Replacing the long-range repulsion in a C₁₂H₁₂ non-Kekulé diradical with one hexagon by a short-range lower bound

The molecule is C₁₂H₁₂, with the SMILES [CH2]C(=C)C=Cc1ccc([CH2])cc1. Its 12 carbons, numbered in that order, have one π orbital each, and the 12 bonds are 1–2–3, 4–5–…–10, 11–12, 2–4, 6–12 and 9–11. The Hamiltonian is H = −t Σ hᵢⱼ + U Σ nᵢ↑nᵢ↓ + Σ Vᵢⱼ(nᵢ − 1)(nⱼ − 1), where hᵢⱼ = Σσ (c†ᵢσ cⱼσ + h.c.) hops along a bond. Here t = 2.4 eV and U = 11.26 eV. The geometry is idealized as flat, with bonds of 1.4 Å, regular rings, radial bonds from the rings and 120° angles in the chains; 1–2–4–5, 2–4–5–6 and 4–5–6–12 are trans. The last sum has each pair of atoms once. At r Å apart, Vᵢⱼ is Ohno's form U/√(1 + (Ur/14.4)²) rounded to 0.01 eV, which at the shortest distances gives 7.59 eV at 1.40 Å, 5.25 eV at 2.425 Å and 4.68 eV at 2.80 Å.

E₀ is the lowest energy of this finite Pariser–Parr–Pople model with 12 π electrons. How much of the repulsion can a short-range model keep, while staying below it as an operator?

Bounds are rounded outwards (lower ones down, upper ones up), and the uniform repulsion W is rounded down. Errors come from the printed numbers.

Up to one-body terms the repulsion is ½Σᵢⱼ Vᵢⱼnᵢnⱼ, with Vᵢᵢ = U. Some of its rows are:
atom 1: 11.26, 7.59, 5.25, 5.25, 3.67, 2.87, 2.77, 2.20, 1.92, 1.63, 1.95, 2.31
atom 2: 7.59, 11.26, 7.59, 7.59, 5.25, 3.67, 3.28, 2.51, 2.20, 1.82, 2.31, 2.87
atom 3: 5.25, 7.59, 11.26, 5.25, 4.68, 3.28, 2.77, 2.20, 2.02, 1.69, 2.20, 2.77
atom 4: 5.25, 7.59, 5.25, 11.26, 7.59, 5.25, 4.68, 3.28, 2.77, 2.20, 2.87, 3.67
atom 5: 3.67, 5.25, 4.68, 7.59, 11.26, 7.59, 5.25, 3.67, 3.28, 2.51, 3.67, 5.25
atom 6: 2.87, 3.67, 3.28, 5.25, 7.59, 11.26, 7.59, 5.25, 4.68, 3.28, 5.25, 7.59

Put xᵢ = nᵢ − 1, so that Σxᵢ = 0; all eigenvalues below are on such neutral vectors. If V − W is positive semidefinite on them, dropping ½x·(V − W)x can only lower the energy. This is Onsager's argument, and it leaves the repulsion W and a one-body potential. The simpler model's ground state, tried in the full H, also gives an upper bound. A uniform on-site W can be as large as V's least eigenvalue, 1.736 eV, whose charge pattern is (0.03, −0.13, 0.07, 0.18, −0.26, 0.51, −0.38, 0.32, −0.39, 0.09, 0.31, −0.34). With W = 1.73 eV, the dropped term's mean in H's numerical ground state is spread over V's eigenvectors as follows.

eigenvalue v | ⟨x²⟩ along it | ½(v − 1.73)⟨x²⟩
1.736 | 0.8018 | 0.002
2.087 | 0.6430 | 0.115
2.538 | 0.5242 | 0.212
3.065 | 0.5620 | 0.375
3.497 | 0.4909 | 0.434
4.882 | 0.3336 | 0.526
5.965 | 0.2465 | 0.522
7.072 | 0.1648 | 0.440
8.994 | 0.1832 | 0.665
12.780 | 0.1328 | 0.734
23.463 | 0.0371 | 0.403

A small semidefinite program then chooses, for each of three ranges, a W that is positive semidefinite on neutral vectors and makes that mean nearly least, and V − W ⪰ 0 is checked exactly after rounding. The longest-ranged W is not shown. The table has each entry where some W isn't 0.

atom or pair | V | W on-site | W up to one bond
1 | 11.26 | 5.79 | 4.90
2 | 11.26 | 0.45 | 5.15
3 | 11.26 | 4.86 | 6.09
4 | 11.26 | 2.46 | 4.21
5 | 11.26 | 2.28 | 3.21
6 | 11.26 | 0.36 | 3.25
7 | 11.26 | 1.87 | 5.08
8 | 11.26 | 2.69 | 5.21
9 | 11.26 | 0.50 | 2.81
10 | 11.26 | 5.63 | 4.79
11 | 11.26 | 2.48 | 5.19
12 | 11.26 | 2.42 | 4.52
1–2 | 7.59 | 0 | 1.89
2–3 | 7.59 | 0 | 2.02
2–4 | 7.59 | 0 | 1.59
4–5 | 7.59 | 0 | 0.92
5–6 | 7.59 | 0 | 0.98
6–7 | 7.59 | 0 | 1.08
6–12 | 7.59 | 0 | 0.97
7–8 | 7.59 | 0 | 2.13
8–9 | 7.59 | 0 | 1.02
9–10 | 7.59 | 0 | 0.58
9–11 | 7.59 | 0 | 1.05
11–12 | 7.59 | 0 | 1.97

Each interacting model's energy is certified by Barta's inequality in Lieb's cone of spin-reflection-positive states, in about 9.4 s. The best determinant found, with Sᶻ = 1, gives −23.539 eV, which is 1.340 eV above the last row's upper bound. Errors are measured from that bound, as shares of this correlation energy.

W | largest eigenvalue of V − W | dropped term's mean in H's state | Σ⟨nᵢ↑nᵢ↓⟩ in the simpler model | E₀ ≥ | E₀ ≤ | lower bound's error
none (Hartree) | 23.46 | 7.992 | degenerate | −34.693 | – | 732%
uniform on-site | 21.73 | 4.428 | 2.47 | −30.139 | −23.763 | 393%
on-site | 20.80 | 3.353 | 2.30 | −28.796 | −24.145 | 292%
up to one bond | 16.22 | 1.566 | 2.21 | −26.628 | −24.639 | 131%
up to two bonds | 8.81 | 0.629 | 2.11 | −25.550 | −24.829 | 50%
all of V | 0.00 | 0.000 | 2.06 | −24.880 | −24.879 | –

Cutting V off in the fluctuations x, while keeping the one-body potential, isn't safe. Taking U alone or U and the bonds' Vᵢⱼ as W leaves least eigenvalues of −9.52 and −11.20 eV in V − W, and gives energies of about −14.312 and −31.066 eV, the first of which is above E₀.